The size of the ground state of a harmonic trap with a soft Coulomb centre, from energies alone

In the continuum in three dimensions, H = −½∇² + V(r) (ħ = 1, unit mass), with V(r) = r²/2 − 4/√(1 + r²). Without its wavefunction, bound the ground state's kinetic energy ⟨T⟩, ⟨r²⟩, ⟨1/r⟩, the probability P of r < 1, and the polarizability α, defined by the second-order shift −½αF² under a potential Fz. Each gap is relative to the middle of its interval.

Bounds are rounded outwards (lower ones down, upper ones up), and the least transition energy Δ is rounded down. Gaps and other percentages come from the printed numbers.

Validated node counts give −1.35611 < E < −1.356109 for the ground state, and put the lowest p level above 0.100211. So every dipole transition costs at least Δ = 1.45632. The Thomas–Reiche–Kuhn sum Σ(Eₙ − E)|⟨n|z|0⟩|² = 0.5 then gives ⟨r²⟩ ≤ 1.5/Δ ≤ 1.0300 and ⟨T⟩ ≥ 3Δ/4 ≥ 1.0922 (Bertlmann–Martin).

For any f, the ground-state energy E(δ) of H + δf is concave in δ, with slope ⟨f⟩ at 0. So ⟨f⟩ lies between (E(δ) − E)/δ and (E − E(−δ))/δ, which need only lower bounds on E(±δ) and the upper bound on E. A numerical wavefunction was used to choose the size of δ, but any δ gives valid bounds.

For f = T, which changes the mass:
δ | E(δ) above | lower | E(−δ) above | upper | gap
0.1 | −1.24920 | 1.069 | −1.46990 | 1.138 | 6.3%
0.02 | −1.334213 | 1.094 | −1.378281 | 1.109 | 1.4%
0.004 | −1.351709 | 1.1000 | −1.360522 | 1.1033 | 0.30%

For f = r²:
δ | E(δ) above | lower | E(−δ) above | upper | gap
0.1 | −1.25628 | 0.998 | −1.46206 | 1.060 | 6.0%
0.02 | −1.335693 | 1.020 | −1.376770 | 1.034 | 1.4%
0.004 | −1.352007 | 1.0255 | −1.360222 | 1.0283 | 0.27%

For f = 1/r:
δ | E(δ) above | lower | E(−δ) above | upper | gap
0.1 | −1.21845 | 1.376 | −1.49731 | 1.413 | 2.7%
0.02 | −1.328300 | 1.3904 | −1.384061 | 1.3976 | 0.52%
0.004 | −1.350537 | 1.3930 | −1.361689 | 1.3950 | 0.14%

For P, f is 1 inside r = 1 and 0 outside:
δ | E(δ) above | lower | E(−δ) above | upper | gap
0.2 | −1.23714 | 0.594 | −1.47992 | 0.620 | 4.3%
0.04 | −1.331922 | 0.6046 | −1.380491 | 0.6096 | 0.82%
0.008 | −1.351257 | 0.6065 | −1.360971 | 0.6078 | 0.21%

From ⟨T⟩ ≤ 1.1033, Heisenberg's inequality gives ⟨r²⟩ ≥ 1.125/⟨T⟩ ≥ 1.0196, and its Coulomb version gives ⟨1/r⟩ ≤ √(⟨T⟩/0.5) ≤ 1.4855. The first is exact for a Gaussian and the second for an exponential. At the uncertified true values, ⟨T⟩ ≈ 1.1016, ⟨r²⟩ ≈ 1.0269 and ⟨1/r⟩ ≈ 1.3940, these two inequalities miss by 0.55% and 6.5%, while the sum rule misses ⟨r²⟩ by 0.30% and ⟨T⟩ by 0.85%.

Altogether 1.0255 ≤ ⟨r²⟩ ≤ 1.0283. Since α = 2Σ|⟨n|z|0⟩|²/(Eₙ − E), Cauchy–Schwarz with the sum rule gives α ≥ ⟨r²⟩²/2.25 ≥ 0.4674 (Kirkwood), and replacing each denominator by Δ gives α ≤ 2⟨r²⟩/(3Δ) ≤ 0.4708.

The same steps for other parameters, each with its own small δ:
- V = r²/2 − 20/√(1 + r²) has Δ = 3.1841 and 2.388 ≤ ⟨T⟩ ≤ 2.426, so 0.4637 ≤ ⟨r²⟩ ≤ 0.4711, which miss the uncertified 0.46847 by 1.0% and 0.56%. Concavity gives ⟨r²⟩ ≥ 0.4678, so 0.0972 ≤ α ≤ 0.0987.
- V = r²/2 + 2/√(1 + r²) has Δ = 0.79647 and 0.5973 ≤ ⟨T⟩ ≤ 0.6033, so 1.864 ≤ ⟨r²⟩ ≤ 1.884, which miss the uncertified 1.8785 by 0.77% and 0.29%. Concavity gives ⟨r²⟩ ≥ 1.876, so 1.56 ≤ α ≤ 1.58.
- V = r²/2 + 10/√(1 + r²) has Δ = 0.31738 and 0.2380 ≤ ⟨T⟩ ≤ 0.3906, so 2.880 ≤ ⟨r²⟩ ≤ 4.727, which miss the uncertified 4.2520 by 32% and 11%. Concavity gives ⟨r²⟩ ≥ 4.250, so 8.02 ≤ α ≤ 9.93.